Anisotropic chiral Rabi model with a cross-Kerr term: bounds on ⟨b†b⟩

A doublet (σz = ±1, σ₊ = σ₋† = |↑⟩⟨↓|) couples to untruncated oscillators a and b. In units of a's quantum,
H = a†a + b†b + 0.05a†a b†b + 0.6(aσ₊ + a†σ₋) + (b†σ₊ + bσ₋).
Enclose ⟨b†b⟩ in the lowest of the states that H connects to |0,0,↓⟩ (no quanta in a, none in b).

Bounds are rounded outwards (lower ones down, upper ones up), and pivots are rounded down. Widths come from the printed numbers.

aσ₊ annihilates |0,0,↓⟩, and b†σ₊ and a†σ₋ alternately generate |0,0,↓⟩, |0,1,↑⟩, |1,1,↓⟩, |1,2,↑⟩, |2,2,↓⟩, …. In this chain d(n) = ⟨n|H|n⟩ and β(n) = ⟨n−1|H|n⟩², counting sites from 0.
|j,j,↓⟩: d(2j) = j + j + 0.05j² = 0.05j² + 2j, β(2j) = 0.36j.
|j,j+1,↑⟩: d(2j+1) = j + (j+1) + 0.05j(j+1) = 0.05j² + 2.05j + 1, β(2j+1) = j+1.
Thus d = 0, 1, 2.05, 3.1, 4.2, 5.3, 6.45, 7.6, … and β = 0, 1, 0.36, 2, 0.72, 3, 1.08, 4, ….

The lowest state is a trial state for H + εb†b, whose lowest level therefore obeys E(ε) ≤ E(0) + ε⟨b†b⟩. So E(0) is needed from above, and E(±ε) from below. The state ψ = (100, −67, 18, −7, 1) has Σψ² = 14863 and Σdψ² = 4489 + 664.2 + 151.9 + 4.2 = 5309.3, and the links subtract 2(6700√1 + 1206√0.36 + 126√2 + 7√0.72) ≥ 15215.4, so ⟨H⟩ ≤ (5309.3 − 15215.4)/14863 ≤ −0.6664. Its own value of b†b, (4489 + 324 + 98 + 2)/14863 ≈ 0.331, is no bound.

For ε = 0.05, d(2j) = 0.05j² + 2.05j and d(2j+1) = 0.05j² + 2.1j + 1.05. For any weight q > 0, a link can lower the energy by at most qψ(n)² + (β/q)ψ(n−1)², by a completed square. So H ≥ diag R, with R(n) = d(n) − q(n) − β(n+1)/q(n+1) and q(0) = 0. The weights q(2j) = 1.6j and q(2j+1) = 1.6(j+1) give
R(2j) = 0.05j² + 2.05j − 1.6j − 0.625 = 0.05j² + 0.45j − 0.625,
R(2j+1) = 0.05j² + 2.1j + 1.05 − 1.6(j+1) − 0.225 = 0.05j² + 0.5j − 0.775.
Beyond site 4, R(n) ≥ R(5) = 0.425 ≥ x = −0.6506, so there the pivots of H − x, eliminated inwards by p(n) = d(n) − x − β(n+1)/p(n+1), are at least q(n). From q(5) = 4.8, rounding down:
p(4): 4.9506 − 3/4.8 → 4.3256
p(3): 3.8506 − 0.72/4.3256 → 3.6841
p(2): 2.7506 − 2/3.6841 → 2.2077
p(1): 1.7006 − 0.36/2.2077 → 1.5375
p(0): 0.6506 − 1/1.5375 → 0.0001
All are positive, so E(0.05) ≥ −0.6506.

For ε = −0.05, d(2j) = 0.05j² + 1.95j and d(2j+1) = 0.05j² + 2j + 0.95. The same q gives R(2j) = 0.05j² + 0.35j − 0.625 and R(2j+1) = 0.05j² + 0.4j − 0.875. Beyond site 4, R(n) ≥ R(5) = 0.125 ≥ x = −0.6836, and from q(5) = 4.8:
p(4): 4.7836 − 3/4.8 → 4.1586
p(3): 3.6836 − 0.72/4.1586 → 3.5104
p(2): 2.6836 − 2/3.5104 → 2.1138
p(1): 1.6336 − 0.36/2.1138 → 1.4632
p(0): 0.6836 − 1/1.4632 → 0.0001
So E(−0.05) ≥ −0.6836.

Hence ⟨b†b⟩ ≥ (−0.6506 + 0.6664)/0.05 = 0.316 and ⟨b†b⟩ ≤ (−0.6664 + 0.6836)/0.05 = 0.344. With more digits in the energies, and ⟨b†b⟩ ≈ 0.330 as the scale:
last site kept | ε | lower | upper | width/⟨b†b⟩
2 | ±0.1 | 0.19 | 0.46 | 0.82
2 | ±0.01 | −0.87 | 1.52 | 7.2
2 | ±0.001 | −11.6 | 12.3 | 72
4 | ±0.1 | 0.317 | 0.344 | 0.082
4 | ±0.01 | 0.321 | 0.339 | 0.055
4 | ±0.001 | 0.25 | 0.41 | 0.48
8 | ±0.1 | 0.317 | 0.343 | 0.079
8 | ±0.01 | 0.3287 | 0.3312 | 0.0076
8 | ±0.001 | 0.32981 | 0.33006 | 7.6e-4

The curvature −E″(0) ≈ 0.25 adds about 0.25|ε| to the width at small ε, while errors in the energies are divided by |ε|. From the row with last site 8 and ε = ±0.001, 0.32981 ≤ ⟨b†b⟩ ≤ 0.33006.